Bazley's projection for a perturbed oscillator on the line

(a) A particle on the line has H = −d²/dx² + V with V = V₀ + P, V₀ = x²/4 and P = 1/(x⁴ + 1) (ħ²/2m = 1). E₀ is its lowest energy. Bound E₀ from below using only matrix elements of 1/P.
(b) As in (a), with P = 1/(x⁴ + 4).

Bounds are rounded outwards (lower ones down, upper ones up). Gaps and percentages come from the rounded numbers as printed.

(a) The ground state has no node, so work among even states. By symmetry all formulas are written for x > 0.

With V₀ alone the levels are eₙ = (1/2)(4n + 1), so E₀ ≥ 1/2. As P > 0, Cauchy–Schwarz gives P ≥ Σ|φᵢ⟩(M⁻¹)ᵢⱼ⟨φⱼ| over the first few eigenfunctions, with Mᵢⱼ = (φᵢ, φⱼ/P). This leaves all other levels unmoved. Here 1/P = x⁴ + 1. In units of ‖φ₀‖², integrals are averages over e^(−x²/2), with ⟨xⁿ⁺²⟩/⟨xⁿ⟩ = n + 1.

Start with φ₀ = e^(−x²/4):
  M₀₀ = ⟨1 + x⁴⟩ = 1 + 3 = 4
The lowest level moves to 1/2 + 1/4 = 3/4, which is under e₁ = 5/2 and so bounds E₀.

Add φ₁ = (1 − x²)e^(−x²/4), of energy 5/2 and squared norm 2:
  M₀₁ = ⟨1 − x² + x⁴ − x⁶⟩ = 1 − 1 + 3 − 15 = −12
  M₁₁ = ⟨1 − 2x² + 2x⁴ − 2x⁶ + x⁸⟩ = 1 − 2 + 6 − 30 + 105 = 80
On this span the operator is diag(e) + M⁻¹diag(‖φ‖²) = [[21/22, 3/22], [3/44, 28/11]]. Its characteristic equation 88E² − 308E + 213 = 0 has no root below 0.94, which is under e₂ = 9/2 and so bounds E₀.

Add φ₂ = (1 − 2x² + x⁴/3)e^(−x²/4), of energy 9/2 and squared norm 8/3:
  M₀₂ = ⟨1 − 2x² + 4x⁴/3 − 2x⁶ + x⁸/3⟩ = 1 − 2 + 4 − 30 + 35 = 8
  M₁₂ = ⟨1 − 3x² + 10x⁴/3 − 10x⁶/3 + 7x⁸/3 − x¹⁰/3⟩ = 1 − 3 + 10 − 50 + 245 − 315 = −112
  M₂₂ = ⟨1 − 4x² + 17x⁴/3 − 16x⁶/3 + 43x⁸/9 − 4x¹⁰/3 + x¹²/9⟩ = 1 − 4 + 17 − 80 + 1505/3 − 1260 + 1155 = 992/3
On this span the operator is diag(e) + M⁻¹diag(‖φ‖²) = [[153/143, 36/143, 1/13], [18/143, 1489/572, 1/26], [3/104, 3/104, 235/52]]. Its characteristic equation 4576E³ − 37488E² + 88544E − 56913 = 0 has no root below 1.049, which is under e₃ = 13/2 and so bounds E₀.

Upper bound. Take ψ = (1 + x⁴)φ with φ = e^(−x²), where the prefactor cancels the denominator of P. Averaging over the normalized φ², ⟨xⁿ⁺²⟩/⟨xⁿ⟩ = (n + 1)/4, so ⟨x²⟩ = 1/4, ⟨x⁴⟩ = 3/16, ⟨x⁶⟩ = 15/64, ⟨x⁸⟩ = 105/256 and ⟨x¹⁰⟩ = 945/1024. Then
  norm = ⟨x⁸ + 2x⁴ + 1⟩ = 105/256 + 3/8 + 1 = 457/256
  kinetic = ⟨4x¹⁰ − 16x⁸ + 24x⁶ − 16x⁴ + 4x²⟩ = 945/256 − 105/16 + 45/8 − 3 + 1 = 193/256
  potential = ⟨x¹⁰/4 + x⁶/2 + x⁴ + x²/4 + 1⟩ = 945/4096 + 15/128 + 3/16 + 1/16 + 1 = 6545/4096
and E₀ ≤ (193/256 + 6545/4096)/(457/256) = 9633/7312 < 1.318.

So 1.049 ≤ E₀ ≤ 1.318, a gap of 43% of the shift that P causes (0.620). Numerically (uncertified) E₀ ≈ 1.1200. On the same scale the lower bounds 0.500, 0.750, 0.940 and 1.049 miss it by 100%, 60%, 29% and 11%, and the upper by 32%.

(b) With V₀ alone the levels are eₙ = (1/2)(4n + 1), so E₀ ≥ 1/2. Here 1/P = x⁴ + 4.

Start with φ₀ = e^(−x²/4):
  M₀₀ = ⟨4 + x⁴⟩ = 4 + 3 = 7
The lowest level moves to 1/2 + 1/7 = 9/14, which is under e₁ = 5/2 and so bounds E₀.

Add φ₁ = (1 − x²)e^(−x²/4), of energy 5/2 and squared norm 2:
  M₀₁ = ⟨4 − 4x² + x⁴ − x⁶⟩ = 4 − 4 + 3 − 15 = −12
  M₁₁ = ⟨4 − 8x² + 5x⁴ − 2x⁶ + x⁸⟩ = 4 − 8 + 15 − 30 + 105 = 86
On this span the operator is diag(e) + M⁻¹diag(‖φ‖²) = [[315/458, 12/229], [6/229, 1159/458]]. Its characteristic equation 916E² − 2948E + 1593 = 0 has no root below 0.687, which is under e₂ = 9/2 and so bounds E₀.

Upper bound. Take ψ = (4 + 2x² + x⁴ + x⁶/2)φ with φ = e^(−x²), where the prefactor cancels the denominator of P. Averaging over the normalized φ², ⟨xⁿ⁺²⟩/⟨xⁿ⟩ = (n + 1)/4, so ⟨x²⟩ = 1/4, ⟨x⁴⟩ = 3/16, ⟨x⁶⟩ = 15/64, ⟨x⁸⟩ = 105/256, ⟨x¹⁰⟩ = 945/1024, ⟨x¹²⟩ = 10395/4096 and ⟨x¹⁴⟩ = 135135/16384. Then
  norm = ⟨x¹²/4 + x¹⁰ + 3x⁸ + 8x⁶ + 12x⁴ + 16x² + 16⟩ = 10395/16384 + 945/1024 + 315/256 + 15/8 + 9/4 + 4 + 16 = 440939/16384
  kinetic = ⟨x¹⁴ − 2x¹² + x¹⁰ + 8x⁸ − 8x⁶ + 16x²⟩ = 135135/16384 − 10395/2048 + 945/1024 + 105/32 − 15/8 + 4 = 155671/16384
  potential = ⟨x¹⁴/16 + x¹²/4 + 3x¹⁰/4 + 9x⁸/4 + 4x⁶ + 6x⁴ + 8x² + 4⟩ = 135135/262144 + 10395/16384 + 2835/4096 + 945/1024 + 15/16 + 9/8 + 2 + 4 = 2838351/262144
and E₀ ≤ (155671/16384 + 2838351/262144)/(440939/16384) < 0.756.

So 0.687 ≤ E₀ ≤ 0.756, a gap of 35% of the shift that P causes (0.200). Numerically (uncertified) E₀ ≈ 0.7003. On the same scale the lower bounds 0.500, 0.642 and 0.687 miss it by 100%, 29% and 6.7%, and the upper by 28%.